Casimir bounds for Ni₁₀Gd₃ as a polyhedron of 3 triangles, 3 quadrilaterals, 3 pentagons and 1 hexagon

Sites 1, 3…8, 10, 11, 12 are Ni²⁺ (s = 1); sites 2, 9, 13 are Gd³⁺ (s = 7/2). H = Σ J Sᵢ·Sⱼ over 21 bonds (model values, cm⁻¹):
J = 10 on 1–4, 1–5, 3–4, 4–5, 5–6, 5–7, 5–11, 5–12, 6–7, 7–8, 10–11, 11–12
J = −2 on 1–2, 2–3, 2–8, 3–13, 6–9, 8–9, 9–10, 10–13, 12–13
Bound E₀, the lowest of its 3.0×10⁷ energies, by splitting H into solvable pieces.

Bounds are rounded outwards (lower ones down, upper ones up). Gaps, the slack and its shares come from the printed numbers.

If H is a sum of pieces, E₀ is at least the sum of their lowest eigenvalues. S(A) sums the spins on the sites A, so S(A)² = Σ s(s+1) + 2Σ Sᵢ·Sⱼ. Two such spins of sizes a and b, coupled to c (written a ⊗ b → c), have S(A)·S(B) = [c(c+1) − a(a+1) − b(b+1)]/2. Images are under the 3 symmetries generated by (1 6 12)(2 9 13)(3 8 10)(4 7 11).

Minimizing each bond, E₀ ≥ −9×2×1×(7/2) − 12×10×1×(1 + 1) = −303. That would need S₅·S(1,4,6,7,11,12) = −6×2 = −12, below its minimum −7.

A star is a site with some of its neighbours. A linear program shares the couplings among stars:
  10 S₄·S(1,3,5) ≥ −10×1×(3 + 1) = −40; likewise S₇·S(5,6,8) and S₁₁·S(5,10,12)
  10 S₅·S(1,6,12) ≥ −10×1×(3 + 1) = −40
  −2 S₁·S₂ ≥ −2×1×(7/2) = −7; likewise S₆·S₉ and S₁₂·S₁₃
  −2 S₂·S₃ ≥ −2×(7/2)×1 = −7; likewise S₈·S₉ and S₁₀·S₁₃
  −2 S₂·S₈ ≥ −2×(7/2)×1 = −7; likewise S₃·S₁₃ and S₉·S₁₀
So E₀ ≥ −3×40 − 40 − 3×7 − 3×7 − 3×7 = −223. No weights do better: ⟨Sᵢ·Sⱼ⟩ = 3.5 on 1–2, 2–3, 2–8, 3–13, 6–9, 8–9, 9–10, 10–13, 12–13; −1 on 1–4, 4–5, 5–7, 5–11, 6–7, 11–12; −4/3 on 1–5, 5–6, 5–12; −2 on 3–4, 7–8, 10–11 obeys all such inequalities at this energy. But it makes S(1,4,5)² = 6 + 2×(−2×1 − 4/3) = −2/3, below its minimum 0.

Adding triangles:
  5 S(1,4,5)² ≥ 0; likewise S(5,6,7)² and S(5,11,12)²
  −2 S₁·S₂ ≥ −2×1×(7/2) = −7; likewise S₆·S₉ and S₁₂·S₁₃
  −2 S₂·S₃ ≥ −2×(7/2)×1 = −7; likewise S₈·S₉ and S₁₀·S₁₃
  −2 S₂·S₈ ≥ −2×(7/2)×1 = −7; likewise S₃·S₁₃ and S₉·S₁₀
  10 S₃·S₄ ≥ −10×1×(1 + 1) = −20; likewise S₇·S₈ and S₁₀·S₁₁
Subtract the squares' s(s+1) terms, 45×2 = 90. So E₀ ≥ −3×7 − 3×7 − 3×7 − 3×20 − 90 = −213. Bicliques such as S(1,3)·S(2,4) gain nothing.

S(A)², S(B)² and S(A)·S(B) commute, so mixed pieces are solvable too, bonded or not:
  −(9/20) S(1,5)·S(2,3,8) + (49/40) S(1,5)² is least at 1 ⊗ 11/2 → 13/2: −(9/20)×(11/2) + (49/40)×2 = −1/40 [3 images]
  −(1/5) S(2,8)·S(1,5,6) + (1/40) S(2,8)² + (9/40) S(1,5,6)² is least at 7/2 ⊗ 1 → 9/2: −(1/5)×(7/2) + (1/40)×(63/4) + (9/40)×2 = 23/160 [3 images]
  −(21/20) S₃·S(1,5,12,13) + (1/10) S(1,5,12,13)² is least at 1 ⊗ 9/2 → 11/2: −(21/20)×(9/2) + (1/10)×(99/4) = −9/4 [3 images]
  −2 S₃·S(1,2,5) + (9/40) S(1,2,5)² is least at 1 ⊗ 7/2 → 9/2: −2×(7/2) + (9/40)×(63/4) = −553/160 [3 images]
  10 S₄·S(1,3,5) + (83/40) S(1,3,5)² is least at 1 ⊗ 2 → 1: 10×(−3) + (83/40)×6 = −351/20 [3 images]
  (33/20) S₅·S(1,6,12) − (13/40) S(1,6,12)² is least at 1 ⊗ 3 → 2: (33/20)×(−4) − (13/40)×12 = −21/2
  −S₂·S(1,8) + (17/20) S(1,8)² is least at 7/2 ⊗ 2 → 11/2: −7 + (17/20)×6 = −19/10 [3 images]
  −S₁·S₂ ≥ −1×(7/2) = −7/2; likewise S₆·S₉ and S₁₂·S₁₃
  −(9/20) S₁·S₃ ≥ −(9/20)×1×1 = −9/20; likewise S₆·S₈ and S₁₀·S₁₂
Pairs in several pieces get their full J: 9/20 + 1/5 − 1/5 − 9/20 − 2×1 = −2 on 1–2; 83/20 − 1/5 − 2×9/20 − 21/20 − 2 = 0 on 1–3, 3–5; 83/20 + 49/20 + 33/20 + 3×9/20 + 2×1/5 = 10 on 1–5; 9/20 + 1/5 − 13/20 = 0 on 1–6; 17/10 − 1/5 − 9/20 − 21/20 = 0 on 1–8; 1/5 − 1/5 = 0 on 1–13; 9/20 + 1/5 − 1/5 − 9/20 = 0 on 2–5; 1/20 − 1 − 21/20 = −2 on 2–8 (and pairs equivalent by symmetry). Subtract the squares' s(s+1) terms, (69/2)×2 + (21/20)×(63/4) = 6843/80. So E₀ ≥ −3×1/40 + 3×23/160 − 3×9/4 − 3×553/160 − 3×351/20 − 21/2 − 3×19/10 − 3×7/2 − 3×9/20 − 6843/80 = −183.

Any state's mean energy bounds E₀ from above. A collinear state with 4, 7, 11 down frustrates 1–5, 5–6, 5–12 and gives −9×10 − 9×7 + 3×10 = −123. In a coupled state Sᵢ acts as gᵢS(A) (projection theorem), with g = 1 at first. Joining A to B adds the energy K times the product S(A)·S(B), where K = Σ J gᵢgⱼ over the bonds between them:
  Align S(1,3) to 2: g = 1/2.
  Align S(2,13) to 7: g = 1/2.
  Align S(6,8) to 2: g = 1/2.
  Align S(10,12) to 2: g = 1/2.
  S(1,3) with S₄, 2 ⊗ 1 → 1: product (2 − 6 − 2)/2 = −3, K = 2×10×(1/2) = 10, energy −30; g scales by (6 − 3)/2 = 3/2 and −1/2.
  S(10,12) with S₁₁, 2 ⊗ 1 → 1: product (2 − 6 − 2)/2 = −3, K = 2×10×(1/2) = 10, energy −30; g scales by (6 − 3)/2 = 3/2 and −1/2.
  S(6,8) with S₇, 2 ⊗ 1 → 1: product (2 − 6 − 2)/2 = −3, K = 2×10×(1/2) = 10, energy −30; g scales by (6 − 3)/2 = 3/2 and −1/2.
  S(1,3,4) with S(6,7,8), 1 ⊗ 1 → 2: product (6 − 2 − 2)/2 = 1, K = 0, energy 0; g scales by 1/2 and 1/2.
  S(1,3,4,6,7,8) with S(10,11,12), 2 ⊗ 1 → 3: product (12 − 6 − 2)/2 = 2, K = 0, energy 0; g scales by (6 + 2)/12 = 2/3 and 1/3.
  S(1,3,4,6,7,8,10,11,12) with S(2,13), 3 ⊗ 7 → 10: product (110 − 12 − 56)/2 = 21, K = −6×2×(1/4)×(1/2) = −1.5, energy −31.5; g scales by (12 + 21)/110 = 3/10 and 7/10.
  S(1,2,3,4,6,7,8,10,11,12,13) with S₅, 10 ⊗ 1 → 9: product (90 − 110 − 2)/2 = −11, K = 3×10×(3/40) + 3×10×(−1/20) = 0.75, energy −8.25; g scales by (110 − 11)/90 = 11/10 and −1/10.
  S(1…8,10,11,12,13) with S₉, 9 ⊗ 7/2 → 25/2: product (168.75 − 90 − 15.75)/2 = 31.5, K = −3×2×(33/400) = −0.495, energy −15.5925.
So E₀ ≤ −3×30 − 31.5 − 8.25 − 15.5925 = −145.3425, with S = 25/2.

method | certified E₀ | relative gap to −160.83
21 bonds | ≥ −303.00 | 88%
+ 105 stars | ≥ −223.00 | 39%
+ 3 triangles | ≥ −213.00 | 32%
+ 3 bicliques | ≥ −213.00 | 32%
25 pieces as above | ≥ −183.00 | 14%
best mixed pieces found on pairs, ≤ 6 connected sites, stars or bicliques (0.5 s) | ≥ −180.30 | 12%
SDP, ⟨O†O⟩ ≥ 0 for O linear in the spins (26 moments, <0.1 s) | ≥ −244.38 | 52%
SDP, O quadratic (1053 moments, 3 s) | ≥ −165.27 | 2.8%
collinear | ≤ −123.00 | 24%
coupled | ≤ −145.34 | 9.6%
matrix-product state (80 multiplets kept, S = 27/2, 3 s) | ≤ −160.83 | 0

Uncertified ⟨Sᵢ·Sⱼ⟩, averaged over images, in the matrix-product state (coupled state in brackets): 3.07 (2.62) on 1–2, −1.06 (−1.50) on 1–4, −0.52 (−0.83) on 1–5, 3.21 (2.62) on 2–3, 3.17 (2.62) on 2–8, −1.37 (−1.50) on 3–4, −0.51 (0.55) on 4–5. The last split's slack, −160.83 + 183 = 22.17, divides among its pieces by how far their means in that state (from unrounded correlations) exceed their minima:
piece | mean | minimum | share with images
10 S₄·S(1,3,5) + 2.075 S(1,3,5)² | −14.9 | −17.55 | 36%
−0.45 S(1,5)·S(2,3,8) + 1.225 S(1,5)² | 1.45 | −0.025 | 20%
1.65 S₅·S(1,6,12) − 0.325 S(1,6,12)² | −6.2 | −10.5 | 19%
−2 S₃·S(1,2,5) + 0.225 S(1,2,5)² | −2.97 | −553/160 | 7%
−S₁·S₂ | −3.07 | −3.5 | 6%
−1.05 S₃·S(1,5,12,13) + 0.1 S(1,5,12,13)² | −1.85 | −2.25 | 5%
−S₂·S(1,8) + 0.85 S(1,8)² | −1.61 | −1.9 | 4%
−0.2 S(2,8)·S(1,5,6) + 0.025 S(2,8)² + 0.225 S(1,5,6)² | 0.32 | 23/160 | 2%
−0.45 S₁·S₃ | −0.39 | −0.45 | 1%